A waveguide of width 4 with one bulge

x | 0 | 4 | 5 | 11 | 12 | 14 | 16
ceiling | 4 | 3 | 2 | 3 | 3 | 3 | 0
floor | 0 | 1 | 0 | 0 | 0 | −2 | −4

Two hard walls run straight between these heights, and level beyond them. Bound the eigenvalues λₙ of −∇² below the continuum.

Bounds are rounded outwards (lower ones down, upper ones up).

The continuum's edge is π²/16 = 0.6168503. A cross-section of width w costs at least V = π²/w², so the lowest level of −f″ + Vf is a lower bound. Trial states f(x) times the local transverse ground state instead see W = V + (π²(a² + ab + b²)/3 + (a − b)²/4)/w², where a and b are the floor's and ceiling's slopes. So every level of −f″ + Wf is an upper bound (Born–Huang).

x | w | a, b | Ww²
0 to 4 | 4 to 2 | 1/4, −1/4 | 49π²/48 + 1/16 = 10.14
4 to 5 | 2 | −1, −1 | 2π² = 19.74
5 to 11 | 2 to 3 | 0, 1/6 | 109π²/108 + 1/144 = 9.968
11 to 12 | 3 | 0, 0 | π² = 9.870
12 to 14 | 3 to 5 | −1, 0 | 4π²/3 + 1/4 = 13.41
14 to 16 | 5 to 4 | −1, −3/2 | 31π²/12 + 1/16 = 25.56

At the energy edge − κ², the solution that decays on the left starts with f′/f = κ. By Sturm, a level lies lower exactly if f has a node or ends with f′/f < −κ. In unit steps, integrate with each step's least V at κ = 0.17, and with its largest W at κ = 0. The integration carries unrounded values.

to x | w there | least V | f′/f | largest W | f′/f
1 | 7/2 | 0.617 | 0.170 | 0.828 | 0.197
2 | 3 | 0.806 | 0.322 | 1.126 | 0.543
3 | 5/2 | 1.097 | 0.595 | 1.622 | 0.925
4 | 2 | 1.579 | 0.929 | 2.534 | 1.351
5 | 2 | 2.467 | 1.337 | 4.935 | 2.064
6 | 13/6 | 2.102 | 1.239 | 2.492 | 1.406
7 | 7/3 | 1.813 | 1.120 | 2.123 | 1.242
8 | 5/2 | 1.579 | 1.012 | 1.831 | 1.116
9 | 8/3 | 1.388 | 0.913 | 1.595 | 1.006
10 | 17/6 | 1.229 | 0.822 | 1.402 | 0.905
11 | 3 | 1.097 | 0.738 | 1.242 | 0.813
12 | 3 | 1.097 | 0.719 | 1.097 | 0.721
13 | 4 | 0.617 | 0.437 | 1.490 | 0.898
14 | 5 | 0.395 | 0.157 | 0.838 | 0.601
15 | 9/2 | 0.395 | −0.043 | 1.262 | 0.758
16 | 4 | 0.487 | −0.154 | 1.597 | 0.955

The first ends above −0.17 with no node, so no level is below 0.5879. The second fails to show binding. These and finer steps give these levels, where with V only the first is a bound:

step | levels with V | with W
1 | 0.5903 | unbound
1/4 | 0.61223 | unbound
1/32 | 0.615921 | unbound

Neumann cuts at x = 0 and 16 leave level 1 at or above 1.016, so no level lies below the edge. The stepped V also has one spurious level.